A donor with 33 nuclei, in a field

An electron spin 1/2 has H = 200 Sᶻ + Σ A S·I (model values, MHz) with 1 × ⁷⁵As (I = 3/2, A = 30), 2 × ²⁹Si (I = 1/2, A = 8), 6 × ²⁹Si (I = 1/2, A = 3), 12 × ²⁹Si (I = 1/2, A = 2) and 12 × ²⁹Si (I = 1/2, A = 1). Bound the lowest energy E at M = Sᶻ + Σ Iᶻ = −13, 0 and 13.

Bounds are rounded outwards (lower ones down, upper ones up), and the pieces' minima and the coefficients in Hψ/ψ are rounded down. Gains and percentages come from the printed bounds.

A star of bonds has no sign problem, so by Perron–Frobenius each group's total spin K is maximal in the lowest state, K = (3/2, 1, 3, 6, 6). Give each a piece A S·K + βSᶻ − μm, with m = Sᶻ + Kᶻ. These sum to H − μM if Σβ = 200 + 4μ, and then E ≥ μM + the sum of their minima. Their lower Breit–Rabi levels are −A/4 − μm − ½√(A²(K+½)² + 2Aβm + β²), or AK/2 ± β/2 − μm in the stretched states m = ±(K+½). With μ = 0, β = (136, 32, 16, 11, 5) gives E ≥ −94.472 − 20.868 − 13.062 − 12.033 − 5.779 = −146.214 at every M.

Barta's bound is E ≥ min Hψ/ψ for any ψ > 0, with the off-diagonal elements made negative. View a group as 2K qubits with n up, and take ψ = Π zⁿ. To the diagonal energy, flip-flops add −Σ|A|z(2K − n)/2 with the electron up, and −Σ|A|n/(2z) with it down.

M = −13. The basis state Sᶻ = −1/2, Kᶻ = (3/2, 1, −3, −6, −6) gives E ≤ −(200 + 30×3/2 + 8×1 − 3×3 − 2×6 − 1×6)/2 = −113. With μ = −3.8 the minima are:
  A = 30, β = 123.5, at m = 1: −7.5 + 3.8 − ½√(60² + 7410 + 123.5²) ≥ −84.729
  A = 8, β = 34.6, at m = −1/2: −2 − 1.9 − ½√(12² − 276.8 + 34.6²) ≥ −20.213
  A = 3, β = 11.1, at m = −7/2 (stretched): 4.5 − 5.55 − 13.3 ≥ −14.350
  A = 2, β = 12.5, at m = −13/2 (stretched): 6 − 6.25 − 24.7 ≥ −24.950
  A = 1, β = 3.1, at m = −11/2: −0.25 − 20.9 − ½√(6.5² − 34.1 + 3.1²) ≥ −23.258
So E ≥ −84.729 − 20.213 − 14.350 − 24.950 − 23.258 + 49.4 = −118.1. With z = (3.48, 3.35, 0.406, 0.238, 0.107), Hψ/ψ is at least:
  electron up, Σn = 4: −130.552 + 67.2n₁ + 17.4n₂ + 2.109n₃ + 1.238n₄ + 0.553n₅, least at (0, 0, 0, 0, 4): −128.34
  electron down, Σn = 5: −60 − 19.311n₁ − 5.195n₂ − 5.195n₃ − 5.202n₄ − 5.173n₅, least at (3, 0, 0, 2, 0): −128.337
So E ≥ −128.34 by Barta. Diagonalizing 170 states certifies [−116.3368, −116.3367], with ⟨Kᶻ⟩ ≈ (1.48, 0.99, −3.00, −6.00, −6.00).

M = 0. The basis state Sᶻ = −1/2, Kᶻ = (3/2, 1, 3, 1, −6) gives E ≤ −(200 + 30×3/2 + 8×1 + 3×3 + 2×1 − 1×6)/2 = −129. With μ = −0.9 the minima are:
  A = 30, β = 111, at m = 1: −7.5 + 0.9 − ½√(60² + 6660 + 111²) ≥ −81.735
  A = 8, β = 27, at m = 1/2: −2 + 0.45 − ½√(12² + 216 + 27²) ≥ −18.050
  A = 3, β = 12, at m = 5/2: −0.75 + 2.25 − ½√(10.5² + 180 + 12²) ≥ −8.920
  A = 2, β = 34, at m = 1/2: −0.5 + 0.45 − ½√(13² + 68 + 34²) ≥ −18.712
  A = 1, β = 12.4, at m = −11/2: −0.25 − 4.95 − ½√(6.5² − 136.4 + 12.4²) ≥ −9.061
So E ≥ −81.735 − 18.050 − 8.920 − 18.712 − 9.061 = −136.478. With z = (3.2, 3.2, 3.2, 3.2, 1), Hψ/ψ is at least:
  electron up, Σn = 17: −182.8 + 63n₁ + 16.8n₂ + 6.3n₃ + 4.2n₄ + n₅, least at (0, 0, 0, 5, 12): −149.8
  electron down, Σn = 18: −60 − 19.688n₁ − 5.25n₂ − 1.969n₃ − 1.313n₄ − n₅, least at (3, 2, 6, 7, 0): −150.569
So E ≥ −150.569 by Barta. Diagonalizing 1844 states certifies [−132.1658, −132.1657], with ⟨Kᶻ⟩ ≈ (1.48, 0.99, 2.93, 1.06, −5.98).

M = 13. The basis state Sᶻ = −1/2, Kᶻ = (3/2, 1, 3, 6, 2) gives E ≤ −(200 + 30×3/2 + 8×1 + 3×3 + 2×6 + 1×2)/2 = −138. With μ = −0.43 the minima are:
  A = 30, β = 126.28, at m = 1: −7.5 + 0.43 − ½√(60² + 7576.8 + 126.28²) ≥ −89.416
  A = 8, β = 30, at m = 1/2: −2 + 0.215 − ½√(12² + 240 + 30²) ≥ −19.702
  A = 3, β = 15, at m = 5/2: −0.75 + 1.075 − ½√(10.5² + 225 + 15²) ≥ −11.510
  A = 2, β = 10, at m = 11/2: −0.5 + 2.365 − ½√(13² + 220 + 10²) ≥ −9.192
  A = 1, β = 17, at m = 3/2: −0.25 + 0.645 − ½√(6.5² + 51 + 17²) ≥ −9.381
So E ≥ −89.416 − 19.702 − 11.510 − 9.192 − 9.381 − 5.59 = −144.791. With z = (4.3, 5.57, 16.5, 25.3, 51.6), Hψ/ψ is at least:
  electron up, Σn = 30: −939.76 + 79.5n₁ + 26.28n₂ + 26.25n₃ + 26.3n₄ + 26.3n₅, least at (0, 2, 6, 12, 10): −151.1
  electron down, Σn = 31: −60 − 18.489n₁ − 4.719n₂ − 1.591n₃ − 1.04n₄ − 0.51n₅, least at (3, 2, 6, 12, 8): −151.011
So E ≥ −151.1 by Barta. Diagonalizing 170 states certifies [−140.8190, −140.8189], with ⟨Kᶻ⟩ ≈ (1.49, 1.00, 3.00, 5.99, 2.02).

Each bound's distance from the upper end of E's enclosure, relative to that end's gain below the basis state. The last two bounds optimize a log ψ that is quadratic in the n's:
M | gain | pieces | Barta | quadratic, lower | quadratic, upper
−13 | 3.3367 | 53% | 360% | −116.369 (0.97%) | −116.3366 (<0.01%)
0 | 3.1657 | 136% | 581% | −132.93 (24%) | −132.1623 (0.11%)
13 | 2.8189 | 141% | 365% | −141.15 (12%) | −140.8188 (<0.01%)